Borromean windows of AAAAB and its parts, in Gaussian wells

Particles move in the three-dimensional continuum at zero total momentum, with H = Σkᵢpᵢ² + gΣxᵢⱼ v(rᵢⱼ), p = −i∇ and v(r) = −exp(−r²). Here k = ħ²/2m is 1 for A and 1/10 for B, and x is 0 for AA and 1 for AB. Like particles are bosons. For AAB, AAAB and AAAAB, numbered as written, bound the critical g above which H has negative spectrum. Which can be bound while none of their parts is?

Bounds are rounded outwards (lower ones down, upper ones up). The table's ratios come from the printed bounds, and are also rounded outwards.

Counting nodes at zero energy shows that p² + gv first binds at g₀ ∈ [2.684, 2.6841]. So a pair binds at g₀(kᵢ + kⱼ)/x, which is in [2.952, 2.953] for AB.
If the kinetic energy T is at least Σaᵢⱼpᵢⱼ², with each pᵢⱼ conjugate to rᵢⱼ, then H ≥ 0 for g ≤ g₀ min(a/x). The naive shares (kᵢ + kⱼ)/(number of bodies − 1) drop each pair's overall motion, and Hall and Post's (kᵢ + kⱼ)(mᵢ + mⱼ)/Σm do not. Better still, take a simplex with squared edges Dᵢⱼ, put (Dⱼₗ − Dᵢₗ)/2Dᵢⱼ of each spectator's pₗ into pᵢⱼ, match T whenever pᵢ = −pⱼ and the rest vanish, and tune D until a is nearly proportional to x. Shares and their equations are exact rationals, used unrounded, and decimals of a/x are rounded down. In the other direction, a trial state has negative energy above g = ⟨T⟩/⟨−Σxv⟩.

AAB. For AB, the naive a/x = 11/20 gives 1.476, and Hall and Post's 1.008 gives 2.705. Edges D₁₂ = 61 and D₁₃ = 32 give p₁₂ = (p₁ − p₂)/2 and p₁₃ = (p₁ − p₃)/2 − (29/64)p₂. Matching needs
a₁₂ + 1.8169 a₁₃ ≈ 2
(1/4) a₁₂ + 1.0022 a₁₃ ≈ 1.1
so T ≈ 0.01060 p₁₂² + 1.095 (p₁₃² + p₂₃²). Now a/x ≥ 1.094, and nothing binds up to 2.936. A Gaussian with ⟨r²⟩ ≈ (5.73, 3.00) has ⟨T⟩ ≤ 1.647 and ⟨Σxv⟩ ≤ −0.3848, so its energy is negative from g = 4.281.

AAAB. For AB, the naive a/x = 11/30 gives 0.984, and Hall and Post's 0.9307 gives 2.497. Edges D₁₂ = 63 and D₁₄ = 33 give p₁₂ = (p₁ − p₂)/2 and p₁₄ = (p₁ − p₄)/2 − (5/11)(p₂ + p₃). Matching needs
(3/2) a₁₂ + (441/242) a₁₄ = 2
(1/2) a₁₂ + (243/242) a₁₄ = 11/10
so T = (1/160) (p₁₂² + p₁₃² + p₂₃²) + (1573/1440) (p₁₄² + p₂₄² + p₃₄²). Now a/x ≥ 1.092, and nothing binds up to 2.930. A Gaussian with ⟨r²⟩ ≈ (5.73, 3.00) has ⟨T⟩ ≤ 2.466 and ⟨Σxv⟩ ≤ −0.5773, so its energy is negative from g = 4.272.

AAAAB. For AB, the naive a/x = 11/40 gives 0.738, and Hall and Post's 0.8642 gives 2.319. Edges D₁₂ = 65 and D₁₅ = 34 give p₁₂ = (p₁ − p₂)/2 and p₁₅ = (p₁ − p₅)/2 − (31/68)(p₂ + p₃ + p₄). Matching needs
2 a₁₂ + 1.8274 a₁₅ ≈ 2
(3/4) a₁₂ + 1.0058 a₁₅ ≈ 1.1
so T ≈ 0.002361 (p₁₂² + p₁₃² + p₁₄² + p₂₃² + p₂₄² + p₃₄²) + 1.092 (p₁₅² + p₂₅² + p₃₅² + p₄₅²). Now a/x ≥ 1.091, and nothing binds up to 2.928. A Gaussian with ⟨r²⟩ ≈ (5.74, 3.00) has ⟨T⟩ ≤ 3.282 and ⟨Σxv⟩ ≤ −0.7698, so its energy is negative from g = 4.264.

Sums of correlated Gaussians (their number and time in brackets) give upper bounds. A cluster also has negative spectrum once any part of it does, which gives the better upper bound 2.953 for AAB (from AB), 2.953 for AAAB (from AB) and 2.953 for AAAAB (from AB). The last column is the critical g relative to the g at which one of the cluster's pairs first binds, so it is at most 1.
cluster | critical g ≥ | ≤, small basis | ≤, large basis | ratio
AAB | 2.936 | 2.957 (8, 0.2 s) | 2.954 (32, 1.3 s) | [0.994, 1.000]
AAAB | 2.930 | 2.969 (6, 0.3 s) | 2.956 (28, 3.0 s) | [0.992, 1.000]
AAAAB | 2.928 | 3.012 (6, 0.9 s) | 2.956 (28, 32 s) | [0.991, 1.000]
For AAB no window below the pair's 2.952 is proved. For AAAB no window below the pair's 2.952 is proved. For AAAAB no window below the pair's 2.952 is proved.